A ferromagnet with one antiferromagnetic bond on a graph of seven sites and nine bonds

For spins ½, Dᵢⱼ = 1/4 − Sᵢ·Sⱼ projects a pair on its singlet. Up to which K is the polarized state, of energy 0, a ground state?
  (a) H = D₁₃ + 2D₂₄ + D₂₅ + D₃₆ + 2D₃₇ + D₄₅ + D₅₇ + 2D₆₇ − K·D₁₂
  (b) H = D₁₂ + D₁₃ + 4D₂₄ + 4D₂₅ + 4D₃₆ + 4D₃₇ + 4D₅₇ + D₆₇ − K·D₄₅
  (c) H = D₁₂ + D₁₃ + D₂₅ + D₃₆ + D₃₇ + D₄₅ + 2D₅₇ + D₆₇ − K·D₂₄
  (d) H = 2D₁₂ + 2D₁₃ + D₂₄ + 2D₂₅ + D₃₆ + 2D₃₇ + 2D₄₅ + 2D₆₇ − K·D₅₇

Bounds are rounded outwards (lower ones down, upper ones up).

(a) By the octopus inequality of Caputo, Liggett and Richthammer, a star of positive couplings obeys Σᵢ JᵢDₖᵢ ≥ Σ JᵢJⱼDᵢⱼ/ΣJ, summed over the pairs of its ends, just as a star of conductances equals a mesh. Remove sites 4, 5, 6, 3 and 7 in turn:
  2D₂₄ + D₄₅ ≥ (2/3)D₂₅, making (5/3)D₂₅
  (5/3)D₂₅ + D₅₇ ≥ (5/8)D₂₇
  D₃₆ + 2D₆₇ ≥ (2/3)D₃₇, making (8/3)D₃₇
  D₁₃ + (8/3)D₃₇ ≥ (8/11)D₁₇
  (8/11)D₁₇ + (5/8)D₂₇ ≥ (40/119)D₁₂
So H ≥ (40/119 − K)D₁₂, whatever the number of flipped spins.

One flipped spin with amplitudes cᵢ has 2⟨ψ|Dᵢⱼ|ψ⟩ = (cᵢ − cⱼ)². Take the network's voltages, in reverse order: c₁ = 119, c₂ = 0,
  c₇ = (55c₂ + 64c₁)/119 = 64
  c₃ = (3c₁ + 8c₇)/11 = 79
  c₆ = (c₃ + 2c₇)/3 = 69
  c₅ = (5c₂ + 3c₇)/8 = 24
  c₄ = (2c₂ + c₅)/3 = 8
Then 2⟨ψ|H|ψ⟩ = 40² + 2·8² + 24² + 10² + 2·15² + 16² + 40² + 2·5² − 119²K = 4760 − 14161K. The threshold is exactly K = 40/119 ≈ 0.3361.

Subtracting the mean of c leaves this unchanged, and makes the squared norm 29899 − 363²/7 = 77524/7. At K = 1, then, the ground-state energy is at least 40/119 − 1 = −79/119 ≥ −0.6639 and at most (4760 − 14161)/(2·(77524/7)) ≤ −0.4244. Numerically (uncertified) it is −0.484.

(b) Remove sites 1, 6, 3, 7 and 2 in turn:
  D₁₂ + D₁₃ ≥ (1/2)D₂₃
  4D₃₆ + D₆₇ ≥ (4/5)D₃₇, making (24/5)D₃₇
  (1/2)D₂₃ + (24/5)D₃₇ ≥ (24/53)D₂₇
  (24/53)D₂₇ + 4D₅₇ ≥ (24/59)D₂₅, making (260/59)D₂₅
  4D₂₄ + (260/59)D₂₅ ≥ (65/31)D₄₅
So H ≥ (65/31 − K)D₄₅.

The voltages are c₄ = 124, c₅ = 0,
  c₂ = (59c₄ + 65c₅)/124 = 59
  c₇ = (53c₅ + 6c₂)/59 = 6
  c₃ = (48c₇ + 5c₂)/53 = 11
  c₆ = (4c₃ + c₇)/5 = 10
  c₁ = (c₂ + c₃)/2 = 35
Then 2⟨ψ|H|ψ⟩ = 24² + 24² + 4·65² + 4·59² + 4·1² + 4·5² + 4·6² + 4² − 124²K = 32240 − 15376K. The threshold is exactly K = 65/31 ≈ 2.0968.

The squared norm becomes 20339 − 245²/7 = 11764. At K = 3, then, the ground-state energy is at least 65/31 − 3 = −28/31 ≥ −0.9033 and at most (32240 − 46128)/(2·11764) = −1736/2941 ≤ −0.5902. Numerically it is −0.672.

(c) Remove sites 1, 6, 3, 7 and 5 in turn:
  D₁₂ + D₁₃ ≥ (1/2)D₂₃
  D₃₆ + D₆₇ ≥ (1/2)D₃₇, making (3/2)D₃₇
  (1/2)D₂₃ + (3/2)D₃₇ ≥ (3/8)D₂₇
  (3/8)D₂₇ + 2D₅₇ ≥ (6/19)D₂₅, making (25/19)D₂₅
  (25/19)D₂₅ + D₄₅ ≥ (25/44)D₂₄
So H ≥ (25/44 − K)D₂₄.

The voltages are c₂ = 44, c₄ = 0,
  c₅ = (25c₂ + 19c₄)/44 = 25
  c₇ = (16c₅ + 3c₂)/19 = 28
  c₃ = (3c₇ + c₂)/4 = 32
  c₆ = (c₃ + c₇)/2 = 30
  c₁ = (c₂ + c₃)/2 = 38
Then 2⟨ψ|H|ψ⟩ = 6² + 6² + 19² + 2² + 4² + 25² + 2·3² + 2² − 44²K = 1100 − 1936K. The threshold is exactly K = 25/44 ≈ 0.5682.

The squared norm becomes 6713 − 197²/7 = 8182/7. At K = 1, then, the ground-state energy is at least 25/44 − 1 = −19/44 ≥ −0.4319 and at most (1100 − 1936)/(2·(8182/7)) = −1463/4091 ≤ −0.3576. Numerically it is −0.379.

(d) Remove sites 1, 4, 2, 6 and 3 in turn:
  2D₁₂ + 2D₁₃ ≥ D₂₃
  D₂₄ + 2D₄₅ ≥ (2/3)D₂₅, making (8/3)D₂₅
  D₂₃ + (8/3)D₂₅ ≥ (8/11)D₃₅
  D₃₆ + 2D₆₇ ≥ (2/3)D₃₇, making (8/3)D₃₇
  (8/11)D₃₅ + (8/3)D₃₇ ≥ (4/7)D₅₇
So H ≥ (4/7 − K)D₅₇.

The voltages are c₅ = 14, c₇ = 0,
  c₃ = (11c₇ + 3c₅)/14 = 3
  c₆ = (c₃ + 2c₇)/3 = 1
  c₂ = (8c₅ + 3c₃)/11 = 11
  c₄ = (c₂ + 2c₅)/3 = 13
  c₁ = (c₂ + c₃)/2 = 7
Then 2⟨ψ|H|ψ⟩ = 2·4² + 2·4² + 2² + 2·3² + 2² + 2·3² + 2·1² + 2·1² − 14²K = 112 − 196K. The threshold is exactly K = 4/7 ≈ 0.5714.

The squared norm becomes 545 − 49²/7 = 202. At K = 1, then, the ground-state energy is at least 4/7 − 1 = −3/7 ≥ −0.4286 and at most (112 − 196)/(2·202) = −21/101 ≤ −0.2079. Numerically it is −0.225.